Quantum free energy of a double well coupled to two oscillators at T = 1/2

With ħ and Boltzmann's constant 1, H = (p_x² + p_y² + p_z²)/2 + V on the whole of space, and V = −2x² + (1/2)(−(1/2)x + y)² + (9/2)(−(1/2)x + z)² + (1/2)x⁴. Bound F = −T ln Z, where Z = tr e^(−H/T).

Bounds are rounded outwards (lower ones down, upper ones up), and the gaps between them come from the printed numbers, unless stated otherwise.

Expanded, V = (1/2)x⁴ − (3/4)x² − (1/2)xy − (9/2)xz + (1/2)y² + (9/2)z².

Take a Gaussian state centred at (117/100, 29/50, 29/50) with covariances [21/100, 1/20, 3/50; 1/20, 17/25, 1/50; 3/50, 1/50, 19/100] in position and [18/13, −1/13, −5/13; −1/13, 9/13, 0; −5/13, 0, 19/13] in momentum. By Wick, ⟨x⁴⟩ ≈ 3.7310012, ⟨x²⟩ ≈ 1.5789, ⟨xy⟩ ≈ 0.7286, ⟨xz⟩ ≈ 0.7386, ⟨y²⟩ ≈ 1.0164 and ⟨z²⟩ ≈ 0.5264, so ⟨H⟩ ≈ 1.7692308 + 1.8655006 − 1.1841750 − 0.3643000 − 3.3237000 + 0.5082000 + 2.3688000 ≈ 1.639556. The covariances' product has eigenvalues (n + ½)² = 0.2503388, 0.2668058, 0.4682400, and those Bose occupations give the entropy S = Σ[(n + 1)ln(n + 1) − n ln n] ≈ 0.599514. Any state has ⟨H⟩ − TS ≥ F (Gibbs–Bogoliubov), so F ≤ 1.3398.

Oscillator states |n,m,l⟩ of frequencies 3, 1 and 3 about (−6/5, −3/5, −3/5) have ⟨H⟩ = (1/12)n² + (208/75)n + m + 3l + 2894/1875, whose lowest values are 1.543, 2.543, 3.543, 4.400, 4.543, 4.543, 5.400. By Peierls's inequality their Boltzmann factors sum to at most Z, so all those with n, m, l ≤ 9 together give F ≤ 1.4679.

From below, V = (39/28)x² − (1/2)xy − (9/2)xz + (1/2)y² + (9/2)z² − 225/98 + P with P = (1/2)(x² − 15/7)² ≥ 0. Dropping P lowers every level, and leaves a harmonic well with floor −225/98, Hessian [39/14, −1/2, −9/2; −1/2, 1, 0; −9/2, 0, 9] and ω² = 0.1830, 1.2361, 11.3666. The floor plus Σ T ln(2 sinh(ω/2T)), about −2.2959 − 0.0628 + 0.4986 + 1.6851, gives F ≥ −0.1750.

Another split, picked for its gap in a larger basis, is V = (11/4)x² − (1/2)xy − (9/2)xz + (1/2)y² + (9/2)z² − 49/8 + P with P = (1/2)(x² − 7/2)². Now keep P, and let Π project on the harmonic well's states of few quanta. The levels of ΠHΠ bound F from above. Replacing P by the smaller PΠ(ΠPΠ)⁻¹ΠP (Bazley–Fox) bounds it from below, and changes only finitely many harmonic levels, so the rest sum exactly. Gaps are relative to the estimated mean energy above V's minimum, Δ ≈ 3.58.
quanta | states | F ≥ | F ≤ | gap/Δ | time
1 | 4 | −1.499 | 1.856 | 94% | <0.01 s
2 | 10 | −0.609 | 1.371 | 55% | 0.01 s
3 | 20 | 0.194 | 1.113 | 26% | 0.02 s
4 | 35 | 0.714 | 0.995 | 7.8% | 0.02 s
6 | 84 | 0.923 | 0.955 | 0.89% | 0.08 s
8 | 165 | 0.9355 | 0.9394 | 0.11% | 0.2 s
11 | 364 | 0.93654 | 0.93692 | 0.011% | 1 s
14 | 680 | 0.936617 | 0.936656 | 0.0011% | 6 s
With 84 states the first levels lie in [1.309, 1.319], [1.43, 1.48], [2.30, 2.35], [2.34, 2.37], [2.93, 2.98], [3.16, 3.30], [3.38, 3.42]. With the first split, 84 states would leave an unrounded gap of 9.7% of Δ. That split's harmonic bound beats the first row's lower bound.

These are the bounds on F over a range of temperatures, with each simple method's parameters chosen anew.
T | harmonic: F ≥ | 680 states | Gaussian: F ≤ | Peierls: F ≤
1 | −1.277 | [0.024, 0.025] | 0.602 | 0.975
1/2 | −0.175 | [0.936, 0.937] | 1.340 | 1.468
1/4 | 0.149 | [1.192, 1.193] | 1.423 | 1.539
1/8 | 0.243 | [1.275, 1.276] | 1.425 | 1.542